Bounds on the pair-binding energy of a ring of 11 sites with bonds to first and second neighbours in the attractive Hubbard model

The 11 sites have one orbital each, and the 22 bonds are 1–2–…–11, 1–3, 1–10, 1–11, 2–4, 2–11, 3–5, 4–6, 5–7, 6–8, 7–9, 8–10 and 9–11. The Hamiltonian is H = −t Σ hᵢⱼ + U Σ nᵢ↑nᵢ↓, where hᵢⱼ = Σσ (c†ᵢσ cⱼσ + h.c.) hops along a bond. Here t = −1 and U = −6, so energies are in units of |t|.

E(N) is the lowest energy of this finite lattice model with N electrons and any spin. We bound Δ = E(6) + E(4) − 2E(5).

Bounds are rounded outwards (lower ones down, upper ones up). Differences and percentages come from the printed numbers.

The one-electron levels are −2.2036 (twice), −1.5944 (twice), −0.4789 (twice), −0.2365 (twice), 2.5133 (twice) and 4, so five free electrons leave an open shell, with one in the two orbitals at −1.5944.

energy | N = 4 | N = 5 | N = 6 | second difference
free electrons | −8.8144 | −10.4088 | −12.0032 | 0.0000
least interaction energy | −12 | −12 | −18 | −6
best determinant found (upper bounds) | −14.177 | −16.422 | −21.200 | −2.533
Lanczos vector (upper bounds) | −15.321 | −17.386 | −22.737 | −3.286

The Lanczos vectors have spins 0, 1/2 and 0. To prove Δ < 0, a lower bound on E(5) must exceed the mean of its neighbours' upper bounds, −19.029. For each N we minimize ⟨H⟩ over moments for which ⟨A†B⟩ is a positive semidefinite matrix and ⟨A†(Σnᵢ − N)⟩ = 0, averaging over the 22 permutations of the sites that preserve H, and verify the dual solution in interval arithmetic. For N = 5 every multiplet has a member with total Sᶻ = ½, so that is fixed too. At odd N, operators that lead to an impossible sector are set to annihilate the state. Rung 0 draws A and B from 1, cᵢσ, nᵢ, nᵢ↑nᵢ↓, cᵢ↑cᵢ↓ and the spins Sᵢ, and each later rung adds a family, all together with adjoints, spin-rotated images and i ↔ j.

rung | added | most moments | seconds | E(4) ≥ | E(5) ≥ | E(6) ≥ | Δ ≥ | Δ ≤
0 | – | 53 | 0.1 | −20.815 | −22.409 | −30.004 | −16.047 | 6.760
1 | nᵢ↓cᵢ↑ on the 11 sites | 73 | 0.1 | −16.211 | −19.354 | −24.012 | −5.451 | 0.650
2 | c†ⱼ↓cᵢ↑cᵢ↓ on the 22 bonds | 239 | 0.5 | −16.069 | −19.188 | −23.803 | −5.100 | 0.318
3 | nᵢcⱼ↑ on the 22 bonds | 509 | 2.0 | −15.488 | −18.204 | −23.074 | −3.790 | −1.650
4 | c†ᵢσ cⱼσ′ and cᵢσ cⱼσ′ on the 22 bonds | 755 | 3.1 | −15.488 | −18.195 | −23.074 | −3.790 | −1.668
5 | c†ₖ↓cᵢ↑cᵢ↓ on the 22 pairs i, k two bonds apart | 1131 | 8.1 | −15.448 | −18.087 | −22.992 | −3.668 | −1.884
6 | nᵢcₖ↑ on the 22 pairs i, k two bonds apart | 1437 | 18 | −15.401 | −17.967 | −22.920 | −3.549 | −2.124
7 | Sᶻᵢcⱼ↑ + S⁻ᵢcⱼ↓ on the 22 bonds | 2051 | 62 | −15.386 | −17.900 | −22.892 | −3.506 | −2.258

Rung 3 is the first to prove Δ < 0, so no chemical potential makes N = 5 the ground state. Moving one electron between two separate copies that hold 5 each lowers their total energy by 2.258 to 3.506. The last brackets on the three energies are 0.065, 0.514 and 0.155 wide, which makes that on Δ 1.248 wide, or 38% of the trial states' |Δ|.

Rung 7 gives these bounds when it is told less about the sector. With only the mean number fixed, it admits an equal mixture of 4 and 6 electrons, so no list of operators could prove Δ < 0.

rung 7 with | E(4) ≥ | E(5) ≥ | E(6) ≥ | Δ ≥ | Δ ≤
no condition on Sᶻ | −15.386 | −19.160 | −22.892 | −3.506 | 0.262
only ⟨Σnᵢ⟩ = N | −15.386 | −19.161 | −22.892 | −3.506 | 0.264

These are some of the last rung's uncertified moments, with the symmetry-averaged trial states' in brackets.

moment | N = 4 | N = 5 | N = 6
⟨n₁⟩ | 0.364 (0.364) | 0.455 (0.455) | 0.545 (0.545)
Σ⟨nᵢ↑nᵢ↓⟩ | 1.624 (1.632) | 1.696 (1.643) | 2.450 (2.461)

Around other electron numbers, rung 7 gives:

N | E(N) ≥ | E(N) ≤ | Δ ≥ | trial Δ | Δ ≤
2 | −7.731 | −7.730 | – | – | –
3 | −10.102 | −9.915 | −3.287 | −3.221 | −2.847
4 | −15.386 | −15.321 | 2.640 | 3.341 | 3.471
5 | −17.900 | −17.386 | −3.506 | −3.286 | −2.258
6 | −22.892 | −22.737 | 2.078 | 3.278 | 3.588
7 | −25.496 | −24.810 | −3.449 | −3.051 | −1.679
8 | −30.177 | −29.934 | 1.686 | 3.296 | 3.782
9 | −32.686 | −31.762 | – | – | –